A particle in a wavy disc with the harmonics 3, 4 and 5

A hard wall follows (0.6ρ cos t, ρ sin t), with ρ = 1 + 0.05 cos 3t − 0.1 cos 4t + 0.05 cos 5t. Bound the lowest eigenvalue λ of the continuum −∇² inside.

Bounds, including those on the sums u and v, are rounded outwards (lower ones down, upper ones up). Percentages come from the printed bounds.

The area is 0.6045π, so Faber–Krahn gives λ ≥ 9.566. In polar coordinates, these two sums solve −∇²ψ = k²ψ exactly, for k = 3.29 and 3.49:

u = J₀(3.29r) + 0.1 J₁(3.29r) cos θ − 0.96 J₂(3.29r) cos 2θ + 0.54 J₃(3.29r) cos 3θ − 1.2 J₄(3.29r) cos 4θ + 2.2 J₅(3.29r) cos 5θ
v = J₀(3.49r) + 0.22 J₁(3.49r) cos θ − 0.88 J₂(3.49r) cos 2θ + 0.31 J₃(3.49r) cos 3θ − 0.87 J₄(3.49r) cos 4θ + 1.7 J₅(3.49r) cos 5θ

Along the part of the wall that symmetry doesn't repeat, with each term rounded to three decimals and left out if that gives zero:

t | r, θ | u on the wall | v on the wall
0° | 0.600, 0.0° | 0.239 + 0.058 − 0.333 + 0.067 − 0.039 + 0.015 = 0.007 | 0.170 + 0.125 − 0.329 + 0.045 − 0.035 + 0.015 = −0.009
15° | 0.634, 24.1° | 0.175 + 0.052 − 0.238 + 0.024 + 0.005 − 0.009 = 0.009 | 0.104 + 0.111 − 0.233 + 0.016 + 0.005 − 0.010 = −0.007
30° | 0.726, 43.9° | 0.009 + 0.038 − 0.016 − 0.070 + 0.076 − 0.027 = 0.010 | −0.065 + 0.077 − 0.015 − 0.046 + 0.067 − 0.027 = −0.009
45° | 0.849, 59.0° | −0.182 + 0.021 + 0.216 − 0.146 + 0.071 + 0.030 = 0.010 | −0.247 + 0.040 + 0.201 − 0.094 + 0.062 + 0.030 = −0.008
60° | 0.939, 70.9° | −0.289 + 0.010 + 0.367 − 0.148 − 0.041 + 0.107 = 0.006 | −0.339 + 0.017 + 0.332 − 0.093 − 0.035 + 0.105 = −0.013
75° | 0.942, 80.9° | −0.292 + 0.005 + 0.443 − 0.081 − 0.140 + 0.078 = 0.013 | −0.342 + 0.008 + 0.400 − 0.051 − 0.121 + 0.076 = −0.030
90° | 0.900, 90.0° | −0.247 + 0.466 − 0.152 = 0.067 | −0.304 + 0.427 − 0.132 = −0.009
105° | 0.917, 99.1° | −0.265 − 0.005 + 0.443 + 0.078 − 0.129 − 0.069 = 0.053 | −0.320 − 0.009 + 0.404 + 0.049 − 0.112 − 0.068 = −0.056
120° | 0.985, 109.1° | −0.331 − 0.008 + 0.363 + 0.159 − 0.047 − 0.130 = 0.006 | −0.371 − 0.012 + 0.322 + 0.099 − 0.040 − 0.127 = −0.129
135° | 0.965, 121.0° | −0.314 − 0.014 + 0.219 + 0.183 + 0.104 − 0.051 = 0.127 | −0.359 − 0.022 + 0.196 + 0.114 + 0.089 − 0.050 = −0.032
150° | 0.788, 136.1° | −0.094 − 0.034 − 0.017 + 0.084 + 0.100 + 0.039 = 0.078 | −0.165 − 0.067 − 0.016 + 0.054 + 0.088 + 0.039 = −0.067
165° | 0.572, 155.9° | 0.292 − 0.053 − 0.209 − 0.018 + 0.004 + 0.006 = 0.022 | 0.225 − 0.116 − 0.207 − 0.012 + 0.003 + 0.006 = −0.101
180° | 0.480, 180.0° | 0.467 − 0.057 − 0.242 − 0.038 − 0.017 − 0.005 = 0.108 | 0.412 − 0.127 − 0.243 − 0.025 − 0.015 − 0.005 = −0.003

A fine grid with a bound on the second derivative proves u ≥ 0.0027 and v ≤ −0.0029 on the whole wall. As v(0) = 1, a nodal domain of v lies inside, so λ ≤ 3.49² = 12.1801. If u were negative somewhere inside, that nodal domain would have the level 3.29², and so by Faber–Krahn an area of at least 0.5342π. For r ≤ 0.3, |Jₘ(x)| ≤ (x/2)ᵐ/m! gives u ≥ J₀(0.987) − 0.181 > 0. The remaining area 0.5145π is too small. So u is positive, and by Barta λ ≥ 3.29² = 10.8241. Linear programs for the coefficients, which must leave a margin for the gaps in the grid, give:

highest order | lower | upper | gap/upper | time
0 | 5.83 | none found | – | 0.2 s
1 | 6.1 | 19.6 | 69% | 0.4 s
2 | 8.9 | 13.3 | 33% | 0.4 s
4 | 10.2 | 12.5 | 18% | 0.5 s
7 | 10.9 | 12.1 | 9.9% | 0.8 s
11 | 11.22 | 11.74 | 4.4% | 1.1 s
17 | 11.36 | 11.60 | 2.1% | 1.0 s

The best lower bound, 11.36, beats Faber–Krahn by 19%.